Ground-state bootstrap of a soft mode with three components

On the whole of ℝ³, with ħ = 1, H = ½(p_x² + p_y² + p_z²) + V and
  V = −0.25(x² + y² + z²) + (x² + y² + z²)² − (xy + yz + xz).
Bound the ground energy E₀ on both sides.

Bounds, including derived ones, are rounded outwards (lower ones down, upper ones up). Widths, growth factors and percentages come from the printed numbers, and keep two significant digits.

Expanded, V = x⁴ + 2x²y² + 2x²z² + y⁴ + 2y²z² + z⁴ − 0.25x² − xy − xz − 0.25y² − yz − 0.25z². The ground state is invariant under (x, y, z) → (−x, −y, −z), (y, z) → (z, y) and (x, y) → (y, x). The partial derivatives of V are
  V_x = 4x³ + 4xy² + 4xz² − 0.5x − y − z
  V_y = 4x²y + 4y³ + 4yz² − x − 0.5y − z
  V_z = 4x²z + 4y²z + 4z³ − x − y − 0.5z
Stationarity, ⟨[H, O]⟩ = 0, gives
  O = xp_x: ⟨p_x²⟩ = 4⟨x⁴⟩ + 4⟨x²y²⟩ + 4⟨x²z²⟩ − 0.5⟨x²⟩ − ⟨xy⟩ − ⟨xz⟩
So E₀ = ⟨ε⟩, with ε = 3x⁴ + 6x²y² + 6x²z² + 3y⁴ + 6y²z² + 3z⁴ − 0.5x² − 2xy − 2xz − 0.5y² − 2yz − 0.5z².

Every state has ⟨O†O⟩ ≥ 0, and the ground state also has ⟨O†[H, O]⟩ ≥ 0, as O cannot lower its energy. For O = ∂_x + W, with a polynomial W, these are ⟨P⟩ ≥ 0 and ⟨N⟩ ≥ 0, where
  P = xV_x + W² − W_x, N = ½V_xx − 2WV_x + 0.5|∇W|², and likewise in the other variables.

From below:
  O = ∂_x + 1.7x − 0.3y − 0.3z: P₁ = 4x⁴ + 4x²y² + 4x²z² + 2.39x² − 2.02xy − 2.02xz + 0.09y² + 0.18yz + 0.09z² − 1.7
  O = ∂_y − 0.3x + 1.7y − 0.3z: P₂ = 4x²y² + 4y⁴ + 4y²z² + 0.09x² − 2.02xy + 0.18xz + 2.39y² − 2.02yz + 0.09z² − 1.7
  O = ∂_z − 0.3x − 0.3y + 1.7z: P₃ = 4x²z² + 4y²z² + 4z⁴ + 0.09x² + 0.18xy − 2.02xz + 0.09y² − 2.02yz + 2.39z² − 1.7
  ε − 0.5P₁ − 0.5P₂ − 0.5P₃ = x⁴ + 2x²y² + 2x²z² + y⁴ + 2y²z² + z⁴ − 1.785x² − 0.07xy − 0.07xz − 1.785y² − 0.07yz − 1.785z² + 2.55
This equals 1.67 + vᵀGv, where the positive pivots of G's Gaussian elimination show that it is a sum of squares:
  v = (z², yz, y², xz, xy, x², 1), G = [1, 0, 0.9, 0, 0.1, 0.9, −0.8925; 0, 0.2, 0, −0.1, −0.06, 0.1, −0.035; 0.9, 0, 1, 0.06, 0, 0.9, −0.8925; 0, −0.1, 0.06, 0.2, −0.1, 0, −0.035; 0.1, −0.06, 0, −0.1, 0.2, 0, −0.035; 0.9, 0.1, 0.9, 0, 0, 1, −0.8925; −0.8925, −0.035, −0.8925, −0.035, −0.035, −0.8925, 0.88], pivots ≈ 1.0, 0.20, 0.19, 0.13, 0.051, 0.094, 0.018
Hence E₀ ≥ 1.67.

From above:
  O = ∂_x + 2.6x: N₄ = −20.8x⁴ − 20.8x²y² − 20.8x²z² + 8.6x² + 5.2xy + 5.2xz + 2y² + 2z² + 3.13
  O = ∂_y + 2.6y: N₅ = −20.8x²y² − 20.8y⁴ − 20.8y²z² + 2x² + 5.2xy + 8.6y² + 5.2yz + 2z² + 3.13
  O = ∂_z + 2.6z: N₆ = −20.8x²z² − 20.8y²z² − 20.8z⁴ + 2x² + 5.2xz + 2y² + 5.2yz + 8.6z² + 3.13
  −ε − 0.19N₄ − 0.19N₅ − 0.19N₆ = 0.952x⁴ + 1.904x²y² + 1.904x²z² + 0.952y⁴ + 1.904y²z² + 0.952z⁴ − 1.894x² + 0.024xy + 0.024xz − 1.894y² + 0.024yz − 1.894z² − 1.7841
This equals −2.76 + vᵀGv:
  v = (z², yz, y², xz, xy, x², 1), G = [0.952, 0, 0.93, 0, −0.012, 0.93, −0.947; 0, 0.044, 0, 0.012, 0.012, −0.012, 0.012; 0.93, 0, 0.952, −0.012, 0, 0.93, −0.947; 0, 0.012, −0.012, 0.044, 0.012, 0, 0.012; −0.012, 0.012, 0, 0.012, 0.044, 0, 0.012; 0.93, −0.012, 0.93, 0, 0, 0.952, −0.947; −0.947, 0.012, −0.947, 0.012, 0.012, −0.947, 0.9759], pivots ≈ 0.95, 0.044, 0.043, 0.037, 0.034, 0.026, 0.016
Hence E₀ ≤ 2.76.

Give weight 1 to x, y and z and weight 2 to each momentum. Both conditions, for all O up to a total weight, and stationarity, for products of two such O, form a semidefinite program in the moments. Its least and greatest ⟨H⟩ bound E₀, and its duals are checked exactly. The width between the bounds is relative to the zero-point energy, E₀ − min V ≈ 2.56.

constraints | free moments | lower | upper | width | seconds
⟨V⟩ with position moments only | 6 | −0.3907 | none | — | 0.02
weight 2, without ⟨O†[H, O]⟩ ≥ 0 | 6 | 1.74 | none | — | 0.02
weight 2 (13 operators) | 6 | 1.74 | 2.70 | 0.38 | 0.04
weight 3 (32 operators) | 15 | 2.1609 | 2.2462 | 0.033 | 0.09
weight 4 (71 operators) | 29 | 2.165863 | 2.16669 | 3.2×10⁻⁴ | 0.4
weight 5 (140 operators) | 54 | 2.16588511 | 2.16588549 | 1.5×10⁻⁷ | 3

Trial states give E₀ ≤ 2.225 (Hartree product) and E₀ ≤ 2.16588514 (24 oscillator states a variable). The bootstrap's upper bound passes the first at weight 4.

With constraints left out at weight 4, each bound's distance from the opposite end of the best interval, [2.16588511, 2.16588514], grows by the factor in brackets:

restriction | lower | upper
momenta appear in no product | 2.150 (×720) | 2.70 (×660)
no product of two momenta | 2.16564 (×11) | 2.16683 (×1.2)
no O above weight 2 mixes variables | 2.110 (×2500) | 2.34 (×220)
⟨O†O⟩ only without momenta | 2.02 (×6600) | 2.223 (×71)
⟨O†[H, O]⟩ ≥ 0 only to weight 3, stationarity kept | 2.1609 (×230) | 2.2462 (×100)

The same constraints bound other means. The further columns are uncertified.

mean of | certified at weight 4 | a loose optimum at weight 2, without ⟨O†[H, O]⟩ ≥ 0 | Hartree product state
x² | [0.25569, 0.25608] | 0.31 | 0.25
xy | [0.03206, 0.03233] | 0.069 | 0 within 10⁻⁴
x⁴ | [0.18103, 0.18132] | 0.17 | 0.17
p_x² | [1.02676, 1.02707] | 0.87 | 1.03

O = x + 0.89y + 0.89z − 0.07x³ − 0.08x²y − 0.08x²z − 0.11xy² − 0.11xz² has zero mean, ⟨O[H, O]⟩ ≤ 1.1418 and ⟨O²⟩ ≥ 0.7354, so E₁ − E₀ ≤ 1.553 (diagonalization gives 1.538). A Gaussian with variances 0.24, 0.24 and 0.24 gives E₀ ≤ 2.2465, above the best upper bound by 3.1% of the zero-point energy. The harmonic approximation min V + ½Σω, with min V ≈ −0.391 and ω ≈ 1.73, 1.73, 2.24, gives 2.459, which is provably too high.